Glauber dynamics of the Ising ferromagnet in a field on the kagome lattice

Every site of the kagome lattice (each site has 4 neighbours) has a spin + or −. A configuration's weight has a factor 2 per bond with equal spins and 5 per +. At rate 1 each site is redrawn given the rest. Bound the generator's least nonzero decay rate Δ, for all large periodic systems whose sides are multiples of 6 cells.

All bounds and ranges are rounded outwards (lower limits down, upper ones up). The percentage width comes from the printed bounds.

Dobrushin's bound. A one-site difference between two coupled copies heals at rate 1. It spreads to a neighbour no faster than its influence, the total variation by which it changes that neighbour's law. So Δ ≥ 1 − Σ influence. Throughout, outside neighbours are treated as independent, even if shared or adjacent, which only adds cases. A site's law, as one neighbour (the partner) changes, with one row for each value of its odds:
other neighbours | odds +:− without the partner | P(+) if the partner is +, − | influence
+++ | 40:1 | 80/81, 20/21 | 20/567
++− | 10:1 | 20/21, 5/6 | 5/42
+−− | 5:2 | 5/6, 5/9 | 5/18
−−− | 5:8 | 5/9, 5/21 | 20/63
Here 1 − (4·20/63) is −17/63, so it fails.

Pairs. Minus the generator is a sum H of projectors hₓ = 1 − (conditional average over site x), which commute unless adjacent, so H² ≥ H + Σ{h,h′} over bonds. Also {h,h′} ≥ −c(h + h′), with c the two sites' maximal correlation given the rest. The largest distinct values:
their odds without each other | joint weights | c²
5:8, 5:8 | [[25,20], [20,64]] | 1200²/(45·84·45·84) = 400/3969
So the largest c equals the largest influence, and this gains nothing on Dobrushin.

The coefficient of h may depend on the other sites, which h leaves alone. An exact check shows {h,h′} + ah + a′h′ ≥ 0 with these a, listed by the site's odds without its partner, for partner +, −:
40:1 → 0.219, −0.038; 10:1 → 0.304, −0.003; 5:2 → 0.44, 0.088; 5:8 → 0.611, 0.219
Over its bonds, a site's a add up to 4·0.219 = 0.876 amid ++++; −0.038 + 3·0.304 = 0.874 amid +++−; −2·0.003 + 2·0.44 = 0.874 amid ++−−; 3·0.088 + 0.611 = 0.875 amid +−−−; 4·0.219 = 0.876 amid −−−−. The largest possible sum is 0.876, so Δ ≥ 0.124.

Clusters. A semidefinite program shares the products in H² among the bonds and the connected sets of k sites, so that each set's Σb{h,h′} + Σah is ≥ 0 for every boundary. Then Δ ≥ 1 − Σa, summed over the sets that contain a site.
k | shapes | boundary cases | Δ ≥ (each a constant) | Δ ≥ (each a depends on the neighbours) | unknowns in the latter | seconds
2 | 1 | 10 | fails (≈ −0.27) | 0.127 | 8 | 0.03
3 | 2 | 50 | fails (≈ −0.18) | 0.282 | 37 | 0.2
4 | 2 | 136 | fails (≈ −0.028) | 0.491 | 68 | 1
5 | 4 | 517 | 0.115 | 0.707 | 154 | 40
Without the positive products of non-neighbours, k = 5 gives 0.278.

Upper bound. Δ ≤ ⟨H²⟩/⟨H⟩ for any test function. Take Σεₓuₓ, with u = 1, −1 on +, − and ε of one sign. With dₓ = hₓuₓ, the ratio is 1 + 2Σ_bonds Re(ε*ε′)⟨dd′⟩/Σ_sites |ε|²⟨d²⟩. Each average lies between its extremes over all boundary conditions of a surrounding patch:
patch | ⟨d²⟩ | ⟨dd′⟩ | Δ ≤
7 sites (0.01 s) | 0.056 to 0.221 | −0.0315 to −0.0023 | 0.959
10 sites (0.02 s) | 0.056 to 0.143 | −0.0158 to −0.0024 | 0.933
14 sites (0.03 s) | 0.0571 to 0.0741 | −0.00668 to −0.00243 | 0.869
20 sites (0.9 s) | 0.0571 to 0.0626 | −0.00306 to −0.00245 | 0.844
Per cell, the last is 1 + (−12·0.00245)/(3·0.0626). So 0.707 ≤ Δ ≤ 0.844, a width of 16% of the upper bound.